When does the tail 1/r⁷ outside a hard core first bind in two dimensions, |m| = 1? Pointwise and averaged bounds

Take H = −∇² − g v(r) (ħ = 1, mass ½) in the continuum in two dimensions, with v(r) = 1/r⁷ outside a hard core at r = 1, where the wavefunction vanishes. Bound states with |m| = 1 appear at g = g₁, g₂, …. Write the radial function at zero energy as f/r, and bound g₁ by iterating from f₀ = 1 − 1/r. Compare the start 1 − 1/r², and the case of |m| = 2.

Bounds are rounded outwards (lower ones down, upper ones up), and Temple's parameter ρ is rounded down. Errors and gaps come from the printed numbers.

Let h = Gf be the bounded solution of −h″ + h′/r = v f with h(1) = 0. G has a positive kernel and eigenvalues 1/gⱼ, so g₁ lies between the extremes of f/Gf for any positive f (Collatz–Wielandt). Put fₙ₊₁ = Gfₙ.

v f₀ = 1/r⁷ − 1/r⁸
f₁ = 13/1680 − 1/(35r⁵) + 1/(48r⁶)
f₀/f₁ has an interior minimum just above 51.3 at r ≈ 1.2, and has its maximum 1/(13/1680) = 1680/13 ≈ 129.23 at r = ∞.
v f₁ = 13/(1680r⁷) − 1/(35r¹²) + 1/(48r¹³)
f₂ = 541/4204200 − 13/(58800r⁵) + 1/(4200r¹⁰) − 1/(6864r¹¹)
f₁/f₂ has an interior minimum just above 54.5 at r ≈ 1.03, and has its maximum (13/1680)/(541/4204200) = 65065/1082 ≈ 60.134 at r = ∞. Then f₃ and f₄ are found in the same way, but not written out.

G is symmetric, so aᵢ₊ⱼ = ∫₁^∞ v fᵢ fⱼ dr/r depends only on i + j, and each aₖ/aₖ₊₁ is a Rayleigh quotient above g₁.
a₀ = 1/7 − 1/4 + 1/9 = 1/252 ≈ 0.003968254
a₁ = 13/11760 − 13/13440 − 1/420 + 83/21840 − 1/672 = 17/244608 ≈ 0.00006949895, a₀/a₁ = 2912/51 ≈ 57.09804
a₂ = 59/47860848 ≈ 1.232740×10⁻⁶, a₁/a₂ = 345933/6136 ≈ 56.37761
a₃ ≈ 2.191770×10⁻⁸, a₂/a₃ ≈ 56.24406
a₄ ≈ 3.898878×10⁻¹⁰, a₃/a₄ ≈ 56.21540

Temple's inequality needs a number ρ ≤ g₂. Here Tr G = ∫₁^∞ r v (1 − 1/r²) dr/2 = 1/35 ≈ 0.028571, so g₁ ≤ a₁/a₂ ≤ 56.38 gives g₂ ≥ 1/(1/35 − 1/56.38) ≥ 92.2. With ρ = 92.2, g₁ ≥ (ρaₖ₊₁ − aₖ)/(ρaₖ₊₂ − aₖ₊₁) if the numerator is positive, and k = 0 gives about 0.00243955/0.0000441597. The row for fₙ gives the extremes of fₙ₋₁/fₙ, and then Temple's lower and Rayleigh's upper bound from the unrounded moments up to a₂ₙ, each pair with its relative gap.

iterate | least ratio | greatest | gap/g₁ | Temple | Rayleigh | gap/g₁
f₁ | 51.3 | 129.3 | 139% | 55.24 | 56.38 | 2.0%
f₂ | 54.5 | 60.2 | 10% | 56.170 | 56.2154 | 0.081%
f₃ | 55.70 | 56.89 | 2.1% | 56.2049 | 56.20733 | 0.0043%
f₄ | 56.07 | 56.36 | 0.52% | 56.20674 | 56.206880 | 0.00025%

A validated node count gives 56.2068522 < g₁ < 56.2068523, and g₂ ≈ 235.1. Measured from the middle of that interval, the last step divided the least ratio's error by 3.7 and Rayleigh's by 17. Knowing g₂ ≥ 235 would raise Temple's bound at f₂ to 56.20638, and cut its error from 0.066% to 0.00084%.

Starting instead from f₀ = 1 − 1/r²:
v f₀ = 1/r⁷ − 1/r⁹
f₁ = 4/315 − 1/(35r⁵) + 1/(63r⁷)
f₀/f₁ has an interior minimum just above 54 at r ≈ 1.2, and has its maximum 1/(4/315) = 315/4 = 78.75 at r = ∞.
v f₁ = 4/(315r⁷) − 1/(35r¹²) + 1/(63r¹⁴)
f₂ = 29/132300 − 4/(11025r⁵) + 1/(4200r¹⁰) − 1/(10584r¹²)
f₁/f₂ has an interior minimum just above 55.74 at r ≈ 1.2, and has its maximum (4/315)/(29/132300) = 1680/29 ≈ 57.931 at r = ∞.
a₀ = 1/7 − 2/9 + 1/11 = 8/693 ≈ 0.01154401
a₁ = 4/2205 − 4/2835 − 1/420 + 1/315 − 1/1008 = 13/63504 ≈ 0.0002047115, a₀/a₁ = 8064/143 ≈ 56.39161
a₂ = 29/926100 − 29/1190700 − 1/33075 + 2/77175 + 1/71400 − 11/628425 + 1/222264 = 2/549423 ≈ 3.640183×10⁻⁶, a₁/a₂ = 12597/224 ≈ 56.23661
So a₁/a₂ gives g₁ ≤ 56.237, an error of 0.054% instead of 0.31%, and f₁/f₂ lies between 55.74 and 58.0, a gap of 4.0% instead of 10%.

For |m| = 2, the radial function is f/r², −h″ + 3h′/r = v f with h(1) = 0, and aᵢ₊ⱼ = ∫₁^∞ v fᵢ fⱼ dr/r³. From f₀ = 1 − 1/r:
v f₀ = 1/r⁷ − 1/r⁸
f₁ = 1/180 − 1/(45r⁵) + 1/(60r⁶)
f₀/f₁ has an interior minimum just above 75.5 at r ≈ 1.2, and has its maximum 1/(1/180) = 180 at r = ∞.
v f₁ = 1/(180r⁷) − 1/(45r¹²) + 1/(60r¹³)
f₂ = 41/623700 − 1/(8100r⁵) + 1/(6300r¹⁰) − 1/(9900r¹¹)
f₁/f₂ has an interior minimum just above 78.27 at r ≈ 1.1, and has its maximum (1/180)/(41/623700) = 3465/41 ≈ 84.512 at r = ∞.
a₀ = 1/9 − 1/5 + 1/11 = 1/495 ≈ 0.002020202
a₁ = 1/1620 − 1/1800 − 1/630 + 7/2700 − 1/960 = 23/907200 ≈ 0.00002535273, a₀/a₁ = 20160/253 ≈ 79.68379
a₂ = 41/5613300 − 41/6237000 − 1/113400 + 1/121500 + 1/119700 − 1/77000 + 1/207900 = 31/96957000 ≈ 3.197294×10⁻⁷, a₁/a₂ = 19665/248 ≈ 79.29435
a₃ = 2003/496298643750 ≈ 4.035876×10⁻⁹, a₂/a₃ = 634725/8012 ≈ 79.22179
a₄ ≈ 5.095439×10⁻¹¹, a₃/a₄ ≈ 79.20567
Tr G = 1/45 ≈ 0.022222 and g₁ ≤ a₁/a₂ ≤ 79.3 allow ρ = 104. Temple's quotient at f₂ is about (1.00002×10⁻⁷)/(1.26338×10⁻⁹), so the moments give 79.154 ≤ g₁ ≤ 79.2057, while f₁/f₂ lies between 78.27 and 84.6. These gaps are 0.065% and 8.0% of the node count's g₁ ≈ 79.20.